Hydrogen in a lens-shaped cavity

Hard paraboloids keep an electron to r + z < 3 and r − z < 8, with H = −½∇² − 1/r, in atomic units. Enclose E, the lowest level with L_z = 0, in the 3D continuum.

Bounds are rounded outwards (lower ones down, upper ones up), as are the least and greatest ratios before they are added. Gaps come from the printed numbers.

The cavity runs from z = −4 to 1.5, so the free atom gives E ≥ −0.5. The ball of radius 1.5 about the nucleus fits inside, so a local-energy bound in it gives E ≤ 0.4371. The ball of radius 5.5 contains the cavity, so a local-energy bound in it gives E ≥ −0.4984.

With ξ = r + z, η = r − z and ψ = f(ξ)g(η), r(H − ε)ψ/ψ = α(ξ) + β(η) − 1, where
  αf = −ξf″ − f′ − ½εξf,
  βg = −ηg″ − g′ − ½εηg.
For positive f and g that vanish at the wall, min α + min β ≥ 1 proves E ≥ ε, and max α + max β ≤ 1 proves E ≤ ε, since (H − ε)ψ/ψ then has one sign (Barta). Put ξ = 3t in f and η = 8t in g, with derivatives in t from now on. When a quotient's numerator and denominator are expanded in t^j(1 − t)^(n − j), it is a weighted mean of the ratios of their coefficients.

At ε = −0.5:
  12αf = −4t f″ − 4f′ + 9t f, and a finite α needs f″(1) = −f′(1),
  f = (1 − t)(8 − 7t + 4t² − t³) = 8 − 15t + 11t² − 5t³ + t⁴,
  α = (60 − 44t + t² + 36t³ − 9t⁴)/[12(8 − 7t + 4t² − t³)],
  with ratios 60/96 ≈ 0.625, 196/300 ≈ 0.653, 229/372 ≈ 0.616, 146/216 ≈ 0.676, 44/48 ≈ 0.917.
  βg = −0.125t g″ − 0.125g′ + 2t g, and a finite β needs g″(1) = −g′(1),
  g = (1 − t)(13 − 31t + 34t² − 18t³ + 4t⁴) = 13 − 44t + 65t² − 52t³ + 22t⁴ − 4t⁵,
  β = (5.5 − t − 30.5t² + 55.5t³ − 36t⁴ + 8t⁵)/(13 − 31t + 34t² − 18t³ + 4t⁴),
  with ratios 5.5/13 ≈ 0.423, 26.5/34 ≈ 0.779, 20.5/40 ≈ 0.513, 13/28 ≈ 0.464, 7/11 ≈ 0.636, 1.5/2 ≈ 0.750.
Since 0.61 + 0.42 > 1, E ≥ −0.5.

At ε = −0.2:
  αf = −(1/3)t f″ − (1/3)f′ + 0.3t f,
  f = (1 − t)(4 − 3t + t²) = 4 − 7t + 4t² − t³,
  α = (7/3 − 1.8t − 0.9t² + 0.3t³)/(4 − 3t + t²),
  with ratios (7/3)/4 ≈ 0.5833, 5.2/9 ≈ 0.5778, 2.5/7 ≈ 0.3571, (−1/15)/2 ≈ −0.0333.
  βg = −0.125t g″ − 0.125g′ + 0.8t g,
  g = (1 − t)(6 − 9t + 8t² − 4t³ + t⁴) = 6 − 15t + 17t² − 12t³ + 5t⁴ − t⁵,
  β = (1.875 − 1.825t − 0.325t² + 3.275t³ − 3.2t⁴ + 0.8t⁵)/(6 − 9t + 8t² − 4t³ + t⁴),
  with ratios 1.875/6 ≈ 0.3125, 7.55/21 ≈ 0.3595, (89/8)/32 ≈ 0.3477, 10.1/26 ≈ 0.3885, 4.45/11 ≈ 0.4045, 0.6/2 ≈ 0.3000.
Since 0.584 + 0.405 < 1, E ≤ −0.2.

Polynomials fitted to flatten α and β do better, and are checked exactly. Numerical solutions guide the fits and each ε. The ranges are taken at ε ≈ E, and gaps are relative to the free level's binding 1/2. Degrees 2 and 3 gave no enclosure.
degree | range of α | range of β | lower | upper | relative gap | seconds
4 | 0.014 | 0.15 | −0.57 | −0.23 | 0.68 | 0.2
6 | 6.6e-5 | 0.0066 | −0.3366 | −0.3279 | 0.017 | 0.1
8 | 1.5e-7 | 1.1e-4 | −0.33110 | −0.33097 | 2.6e-4 | 0.1
11 | 6.4e-12 | 8.1e-8 | −0.331025169 | −0.331025074 | 1.9e-7 | 0.1
α and β approach the separation constants 0.5866 and 0.4134 (uncertified).

Varying the limit on r + z:
limit on r + z | lower | upper
2.1 | −0.12765 | −0.12764
2.7 | −0.28064 | −0.28063
3 | −0.33103 | −0.33102
4.2 | −0.43833 | −0.43832